Moment bounds for a tetrahedron of two-orbital ions with 11 electrons

The cluster has eight orbitals and 11 electrons, with model parameters in eV:
- ions A, B, C and D: orbitals a and b at ε = 0; U = 5, J = 0.8
Each atom has Σ εᵢnᵢ + U Σ nᵢ↑nᵢ↓, plus Kanamori's (U − 5J/2)nᵢnⱼ − 2J Sᵢ·Sⱼ + J(c†ᵢ↑c†ᵢ↓cⱼ↓cⱼ↑ + h.c.) for each pair of its orbitals. The hopping −t Σσ (c†ᵢσ cⱼσ + h.c.) has t = 1 for A(a)–B(a), B(a)–C(a), C(a)–D(a), A(a)–D(a), A(a)–C(a) and B(a)–D(a); t = 0.5 for A(b)–B(b), B(b)–C(b), C(b)–D(b), A(b)–D(b), A(b)–C(b) and B(b)–D(b).

E(S) is this finite model's lowest energy with total spin S, measured from 35.6 eV, the rounded minimum without hopping. Do high-degree operators on single atoms or bilinears between atoms give the better lower bound?

Bounds are rounded outwards (lower ones down, upper ones up, after a tiny safety margin that can shift even round values). Gaps and percentages come from the printed numbers.

Writing n(s) for n electrons with spin s, the interacting atoms have these lowest energies at and near their fillings:
- A, B, C and D: 1(1/2) at 0; 2(0) at 4.2; 2(1) at 2.6; 3(1/2) at 11; 4(0) at 22

Without hopping, a lowest state has 2(1) on A, 3(1/2) on B, 3(1/2) on C and 3(1/2) on D, at 2.6 + 11 + 11 + 11. With it, numerical eigenvectors give E(1/2) ≤ −2.5971, E(3/2) ≤ −2.8615 and E(5/2) ≤ −3.0265. For certified lower bounds we minimize ⟨H⟩ over symmetric moments that make ⟨X†Y⟩ positive semidefinite for X and Y in one list for the whole cluster, in a state annihilated by Σnᵢ − 11, by the total Sᶻ − S and S⁺, and by operators that lead to an impossible sector. The list always has 1, c, c† and the bilinears within each atom.

One route adds the bilinears between atoms, which gives the D, Q and G conditions. The other makes each interacting atom's density matrix positive, and adds the spin-½ parts of its cubic operators c†cc and quintic ones c†c†ccc, with adjoints, in which just one orbital, a hopping one, appears an odd number of times. For example, with A's orbitals numbered in order, the commutator of c₁↑ with that atom's energy is 5n₁↓c₁↑ + 2.6n₂↑c₁↑ + 3.4n₂↓c₁↑ − 0.8S⁻₂c₁↓ + 0.8c†₁↓c₂↓c₂↑. Spin dressing adds Sᶻc↑ + S⁻c↓, with an ion's spin and another atom's hopping electron.

constraints | moments for each S | seconds | E(1/2) ≥ | E(3/2) ≥ | E(5/2) ≥ | gap/|E(5/2)|
atomic density matrices | 51, 51, 51 | 0.4 | −4.501 | −4.501 | −4.001 | 32%
those + cubic | 107, 107, 107 | 0.9 | −4.038 | −3.770 | −3.289 | 8.7%
those + cubic + quintic | 227, 227, 227 | 1.4 | −3.679 | −3.639 | −3.289 | 8.7%
DQG | 116, 116, 116 | 0.9 | −3.596 | −3.478 | −3.0833 | 1.9%
DQG + atomic density matrices | 121, 121, 121 | 1.9 | −3.581 | −3.473 | −3.0833 | 1.9%
both routes | 281, 281, 281 | 3.1 | −3.513 | −3.387 | −3.0423 | 0.52%
both + spin dressing | 355, 355, 355 | 5.7 | −3.205 | −3.274 | −3.0423 | 0.52%

For the sextet, which hopping takes down to −3.03 eV, the atomic route leaves 4.6 times the gap that DQG does. The trial states put the quartet 165 meV above the sextet, but the best bracket on E(3/2) is 412.5 meV wide, so the table doesn't prove that order. These are some uncertified optimal moments for S = 5/2, each rounded on its own, where a hop is Σσ (c†c + h.c.).

mean of | first row | with cubic | DQG | last row | trial state, symmetrized
electrons in A(a) | 1.250 | 1.356 | 1.266 | 1.254 | 1.250
electrons in A(b) | 1.500 | 1.394 | 1.484 | 1.496 | 1.500
spin squared on A | 1.062 | 1.083 | 1.091 | 1.095 | 1.096
hop A(a)–B(a) | 0.500 | 0.418 | 0.452 | 0.456 | 0.460
hop A(b)–B(b) | 0.333 | 0.403 | 0.319 | 0.325 | 0.319
spin product of A and B | 0.375 | 0.368 | 0.366 | 0.364 | 0.364

Scaling every hopping changes the comparison as follows.

S | factor | E(S) ≤ | with cubic | gap | DQG | gap
1/2 | 0.25 | −0.4165 | −1.003 | 141% | −1.316 | 216%
1/2 | 0.5 | −1.0132 | −2.011 | 98% | −1.974 | 95%
1/2 | 2 | −6.4026 | −8.164 | 28% | −7.296 | 14%
1/2 | 4 | −15.5370 | −16.886 | 8.7% | −16.090 | 3.6%
3/2 | 0.25 | −0.5311 | −0.907 | 71% | −1.269 | 139%
3/2 | 0.5 | −1.2386 | −1.833 | 48% | −1.888 | 52%
3/2 | 2 | −6.6126 | −7.775 | 18% | −7.168 | 8.4%
3/2 | 4 | −15.1922 | −16.096 | 5.9% | −15.465 | 1.8%
5/2 | 0.25 | −0.5227 | −0.6132 | 17% | −0.6172 | 18%
5/2 | 0.5 | −1.2623 | −1.459 | 16% | −1.3552 | 7.4%
5/2 | 2 | −6.8720 | −7.063 | 2.8% | −6.9064 | 0.50%
5/2 | 4 | −14.7873 | −14.901 | 0.77% | −14.8069 | 0.13%